Hydrogen in a slit ball with a harmonic potential: local-energy bounds

In atomic units, H = −½∇² − 1/r + 2r² acts in the 3D continuum region r < 1.5, 0 < φ < 2π, with ψ = 0 at r = 1.5 and ψ = 0 on the flat part of the boundary. The wave function is regular at r = 0. Bound E, the second level with the angular factor (sin θ)^(1/2) sin(φ/2), from both sides. Levels are counted within that sector.

Bounds, including intermediate ones, are rounded outwards (lower ones down, upper ones up). Gaps and shortfalls come from the printed numbers.

The term 2r² is at least 0. Removing the wall at r = 1.5 lowers every level, to the Coulomb level n = 1/2 + 2 = 5/2, so E ≥ −1²/(2·2.5²) = −0.08000. A share 0.14 of the kinetic energy holds −1/r above its level n = 3/2, −(2/9)/0.14. The other 0.86 sees the empty cavity, whose second level exceeds 10.93, so E ≥ 0.86·10.93 − (2/9)/0.14 ≥ 7.812. The tangent 1/r ≤ (7/32)/r² + 8/7 turns the empty cavity's Bessel order 1 into 3/4. That function's second positive zero exceeds 6.652, so E ≥ 6.652²/4.5 − 8/7 ≥ 8.690.

The angular factor is an eigenfunction of the angular Laplacian with eigenvalue −3/4. Put r = 1.5x and write the radial function as r^(1/2) f(x). On 0 < x < 1,
  Hf = [−4x f″ − 12f′ − (12 − 81x³)f]/(18x).
The boundary condition is f(1) = 0. Any such f with one simple node and a bounded local energy e = Hf/f is the second eigenfunction of H − e, with eigenvalue 0, so E lies between the extremes of e. The node is put at x = 1/2. For e to stay finite, f needs f′(0) = −f(0) (the cusp), f″(1) = −3f′(1) and f″(1/2) = −6f′(1/2).

The simplest choice is f = 53 − 53x − 453x² + 1037x³ − 788x⁴ + 204x⁵ = (1 − x)(1 − 2x)(53 + 106x − 241x² + 102x³). Then e = (5044 − 3796x + 1023x² + 2862x³ − 6507x⁴ + 2754x⁵)/(318 + 636x − 1446x² + 612x³), which is least near x = 0.46 and greatest at x = 0, so 9.77 ≤ E ≤ 2522/159.

Degree 7 allows:
  f = (1 − x)(1 − 2x)(5 + 10x − 7x² − 35x³ + 43x⁴ − 14x⁵) = 5 − 5x − 27x² + 6x³ + 134x⁴ − 213x⁵ + 128x⁶ − 28x⁷,
  f′ = −5 − 54x + 18x² + 536x³ − 1065x⁴ + 768x⁵ − 196x⁶,
  f″ = −54 + 36x + 1608x² − 4260x³ + 3840x⁴ − 1176x⁵,
  18x·Hf = 924x − 36x² − 12531x³ + 27807x⁴ − 24207x⁵ + 6006x⁶ + 11190x⁷ − 17253x⁸ + 10368x⁹ − 2268x¹⁰,
  e = (308 + 912x − 2057x² + 1274x³ − 133x⁴ − 945x⁵ + 1161x⁶ − 378x⁷)/(30 + 60x − 42x² − 210x³ + 258x⁴ − 84x⁵).
Expand both polynomials in x^j(1 − x)^(7 − j):
j | numerator | denominator | ratio
0 | 308 | 30 | 10.27
1 | 3068 | 270 | 11.36
2 | 9883 | 948 | 10.43
3 | 15449 | 1530 | 10.10
4 | 13413 | 1248 | 10.75
5 | 5878 | 540 | 10.89
6 | 1311 | 126 | 10.40
7 | 142 | 12 | 11.83
The denominators are positive, so f has no other zero and e is a weighted mean of the ratios. Rows 3 and 7, rounded outwards, prove 10.09 ≤ E ≤ 11.84.

The next level in the sector is Δ ≈ 11.8 higher. Polynomials that share a numerical solution's node, near x = 0.4987, are fitted to flatten e about its energy. Checked exactly, they give:
degree | lower | upper | gap/Δ | seconds
7 | 10.52 | 10.86 | 0.029 | 0.01
9 | 10.678 | 10.692 | 0.0012 | 0.02
11 | 10.6844 | 10.6855 | 9.3e-5 | 0.03
13 | 10.684909 | 10.684962 | 4.5e-6 | 0.04
16 | 10.68493428 | 10.68493452 | 2.0e-8 | 0.05

At E ≈ 10.685 the eigenfunction's series begins 1 − x − 5.64x² + 4.33x³ + 11.6x⁴ − 7.52x⁵, and f/5 begins 1 − x − 5.4x² + 1.2x³ + 26.8x⁴ − 42.6x⁵. The printed f of degree 7 has ⟨r⟩ ≈ 0.7913, against 0.7913 for the eigenfunction (both uncertified). Its bounds are 0.15 Δ apart, while its mean energy is only 3.6e-5 Δ above E (from unrounded values). With the node held at 1/2, the fit of degree 16 gives only 10.60 ≤ E ≤ 10.76, a gap of 0.014 Δ. The comparison bounds fall short of the best upper bound by 0.91 Δ (free atom), 0.24 Δ (shared kinetic energy) and 0.17 Δ (inverse-square tangent).

Local-energy bounds on the same level as the outer wall moves:
outer wall's r | lower | upper
1.05 | 20.532 | 20.533
1.35 | 12.760 | 12.761
1.5 | 10.684 | 10.685
1.95 | 7.701 | 7.702